Masses 1, 1, 1 and 4 with charges 2, 2, 3 and 1 in a 2D trap, at coupling 0.2

In the 2D continuum (ħ = 1), with no exchange symmetry imposed,
H = p₁²/2 + p₂²/2 + p₃²/2 + p₄²/8 + r₁² + r₂² + 3r₃²/2 + r₄²/2 + 0.8/r₁₂ + 1.2/r₁₃ + 0.4/r₁₄ + 1.2/r₂₃ + 0.4/r₂₄ + 0.6/r₃₄.
Bound the lowest energy E.

Final and intermediate bounds are rounded outwards (lower ones down, upper ones up), with their coefficients rounded in the safe direction. Gaps come from the printed bounds.

1. No repulsion. Dropping the positive repulsion leaves independent oscillators, so E ≥ (√2 + √2 + √3 + 1/2) ≥ 5.060.

2. Tangents. By convexity in r², g/r ≥ 3g/(2d) − gr²/(2d³):
d = 1.5: 0.8/r₁₂ ≥ 0.8 − 0.238r₁₂²/2
d = 1.4: 1.2/r₁₃ ≥ 1.2857 − 0.438r₁₃²/2
d = 1.4: 0.4/r₁₄ ≥ 0.4285 − 0.146r₁₄²/2
d = 1.4: 1.2/r₂₃ ≥ 1.2857 − 0.438r₂₃²/2
d = 1.4: 0.4/r₂₄ ≥ 0.4285 − 0.146r₂₄²/2
d = 1.3: 0.6/r₃₄ ≥ 0.6923 − 0.274r₃₄²/2
The potential is then at least 4.9207 + Σ Kᵢⱼrᵢ·rⱼ/2, with K = [1.178, 0.238, 0.438, 0.146; 0.238, 1.178, 0.438, 0.146; 0.438, 0.438, 1.85, 0.274; 0.146, 0.146, 0.274, 0.434].

3. A sum of squares. For symmetric B and the mass matrix M, Σ ‖(∇ⱼ + (Br)ⱼ)ψ‖²/(2mⱼ) ≥ 0 says that the kinetic energy plus r·BM⁻¹Br/2 is at least Σ Bᵢᵢ/mᵢ. B = [1.05, 0.1, 0.18, 0.08; 0.1, 1.05, 0.18, 0.08; 0.18, 0.18, 1.32, 0.15; 0.08, 0.08, 0.15, 1.22] leaves
K − BM⁻¹B = [0.0315, −0.006, −0.0096, 0.0026; −0.006, 0.0315, −0.0096, 0.0026; −0.0096, −0.0096, 0.037175, 0.00145; 0.0026, 0.0026, 0.00145, 0.0266],
which is diagonally dominant, hence nonnegative. Dropping it, E ≥ 4.9207 + (1.05 + 1.05 + 1.32 + 1.22/4) ≥ 8.645.

4. A Gaussian trial state. In exp(−r·Cr/20), ⟨pᵢ²⟩ = Cᵢᵢ/10, and each Cartesian component has the covariance 5C⁻¹. A component of rᵢⱼ has the variance σ² = 5(C⁻¹ᵢᵢ + C⁻¹ⱼⱼ − 2C⁻¹ᵢⱼ), and ⟨1/rᵢⱼ⟩ = √(π/2)/σ. Take C = [9, 2, 2, 1; 2, 9, 2, 1; 2, 2, 12, 2; 1, 1, 2, 10], whose leading minors are 9, 77, 868, 8316, with C⁻¹ = [1000, −188, −126, −56; −188, 1000, −126, −56; −126, −126, 756, −126; −56, −56, −126, 868]/8316.
Kinetic energy: 0.05(9 + 9 + 12 + 10/4) = 1.625
Trap: 5(2·1000 + 2·1000 + 3·756 + 868)/8316 ≤ 4.2906
Repulsion: √(831.6π)·(0.8/√2376 + 1.2/√2008 + 0.4/√1980 + 1.2/√2008 + 0.4/√1980 + 0.6/√1876) ≤ 5.2035
So E ≤ 1.625 + 4.2906 + 5.2035 ≤ 11.120.

Result: 8.645 ≤ E ≤ 11.120. The gap is 40.8% of the trial energy's rise above step 1, 6.06.

Second case. With no exchange symmetry imposed,
H = p₁²/2 + p₂²/2 + p₃²/2 + p₄²/8 + r₁² + r₂² + 3r₃²/2 + r₄²/2 + 2/r₁₂ + 3/r₁₃ + 1/r₁₄ + 3/r₂₃ + 1/r₂₄ + 1.5/r₃₄.

1. No repulsion. Dropping the positive repulsion leaves independent oscillators, so E ≥ (√2 + √2 + √3 + 1/2) ≥ 5.06.

2. Tangents. By convexity in r², g/r ≥ 3g/(2d) − gr²/(2d³):
d = 1.7: 2/r₁₂ ≥ 1.764 − 0.408r₁₂²/2
d = 1.7: 3/r₁₃ ≥ 2.647 − 0.611r₁₃²/2
d = 1.7: 1/r₁₄ ≥ 0.882 − 0.204r₁₄²/2
d = 1.7: 3/r₂₃ ≥ 2.647 − 0.611r₂₃²/2
d = 2: 1/r₂₄ ≥ 0.75 − 0.125r₂₄²/2
d = 1.6: 1.5/r₃₄ ≥ 1.406 − 0.367r₃₄²/2
The potential is then at least 10.096 + Σ Kᵢⱼrᵢ·rⱼ/2, with K = [0.777, 0.408, 0.611, 0.204; 0.408, 0.856, 0.611, 0.125; 0.611, 0.611, 1.411, 0.367; 0.204, 0.125, 0.367, 0.304].

3. A sum of squares. B = [0.79, 0.2, 0.29, 0.13; 0.2, 0.85, 0.28, 0.03; 0.29, 0.28, 1.1, 0.24; 0.13, 0.03, 0.24, 0.91] leaves
K − BM⁻¹B = [0.024575, −0.002175, −0.0009, −0.003875; −0.002175, 0.014875, 0.0052, −0.000525; −0.0009, 0.0052, 0.0241, 0.0023; −0.003875, −0.000525, 0.0023, 0.021575],
which is diagonally dominant, hence nonnegative. Dropping it, E ≥ 10.096 + (0.79 + 0.85 + 1.1 + 0.91/4) ≥ 13.06.

4. A Gaussian trial state. Take C = [7, 2, 3, 1; 2, 7, 3, 1; 3, 3, 10, 2; 1, 1, 2, 6], whose leading minors are 7, 45, 360, 2000, with C⁻¹ = [340, −60, −80, −20; −60, 340, −80, −20; −80, −80, 260, −60; −20, −20, −60, 360]/2000.
Kinetic energy: 0.05(7 + 7 + 10 + 6/4) = 1.275
Trap: 5(2·340 + 2·340 + 3·260 + 360)/2000 = 6.25
Repulsion: √(200π)·(2/√800 + 3/√760 + 1/√740 + 3/√760 + 1/√740 + 1.5/√740) ≤ 10.454
So E ≤ 1.275 + 6.25 + 10.454 ≤ 17.98.

Result: 13.06 ≤ E ≤ 17.98. The gap is 38.1% of the trial energy's rise above step 1, 12.92.

Third case. With no exchange symmetry imposed,
H = p₁²/2 + p₂²/2 + p₃²/2 + p₄²/8 + r₁² + r₂² + 3r₃²/2 + r₄²/2 + 4/r₁₂ + 6/r₁₃ + 2/r₁₄ + 6/r₂₃ + 2/r₂₄ + 3/r₃₄.

1. No repulsion. As in the last case.

2. Tangents. By convexity in r², g/r ≥ 3g/(2d) − gr²/(2d³):
d = 2.1: 4/r₁₂ ≥ 2.857 − 0.432r₁₂²/2
d = 2.1: 6/r₁₃ ≥ 4.285 − 0.648r₁₃²/2
d = 2.1: 2/r₁₄ ≥ 1.428 − 0.216r₁₄²/2
d = 2: 6/r₂₃ ≥ 4.5 − 0.75r₂₃²/2
d = 2: 2/r₂₄ ≥ 1.5 − 0.25r₂₄²/2
d = 2.02: 3/r₃₄ ≥ 2.227 − 0.364r₃₄²/2
The potential is then at least 16.797 + Σ Kᵢⱼrᵢ·rⱼ/2, with K = [0.704, 0.432, 0.648, 0.216; 0.432, 0.568, 0.75, 0.25; 0.648, 0.75, 1.238, 0.364; 0.216, 0.25, 0.364, 0.17].

3. A sum of squares. B = [0.73, 0.22, 0.32, 0.12; 0.22, 0.55, 0.44, 0.18; 0.32, 0.44, 0.95, 0.23; 0.12, 0.18, 0.23, 0.48] leaves
K − BM⁻¹B = [0.0167, 0.0042, 0.0067, 0.0008; 0.0042, 0.0154, 0.00925, 0.0018; 0.0067, 0.00925, 0.026275, 0.0003; 0.0008, 0.0018, 0.0003, 0.0127],
which is diagonally dominant, hence nonnegative. Dropping it, E ≥ 16.797 + (0.73 + 0.55 + 0.95 + 0.48/4) ≥ 19.14.

4. A Gaussian trial state. Take C = [6, 2, 4, 2; 2, 6, 4, 1; 4, 4, 9, 2; 2, 1, 2, 5], whose leading minors are 6, 32, 160, 682, with C⁻¹ = [173, −8, −64, −42; −8, 162, −68, −2; −64, −68, 138, −16; −42, −2, −16, 160]/682.
Kinetic energy: 0.05(6 + 6 + 9 + 5/4) ≤ 1.113
Trap: 5(2·173 + 2·162 + 3·138 + 160)/682 ≤ 9.121
Repulsion: √(68.2π)·(4/√351 + 6/√439 + 2/√417 + 6/√436 + 2/√326 + 3/√330) ≤ 16.996
So E ≤ 1.113 + 9.121 + 16.996 = 27.23.

Result: 19.14 ≤ E ≤ 27.23. The gap is 36.5% of the trial energy's rise above step 1, 22.17.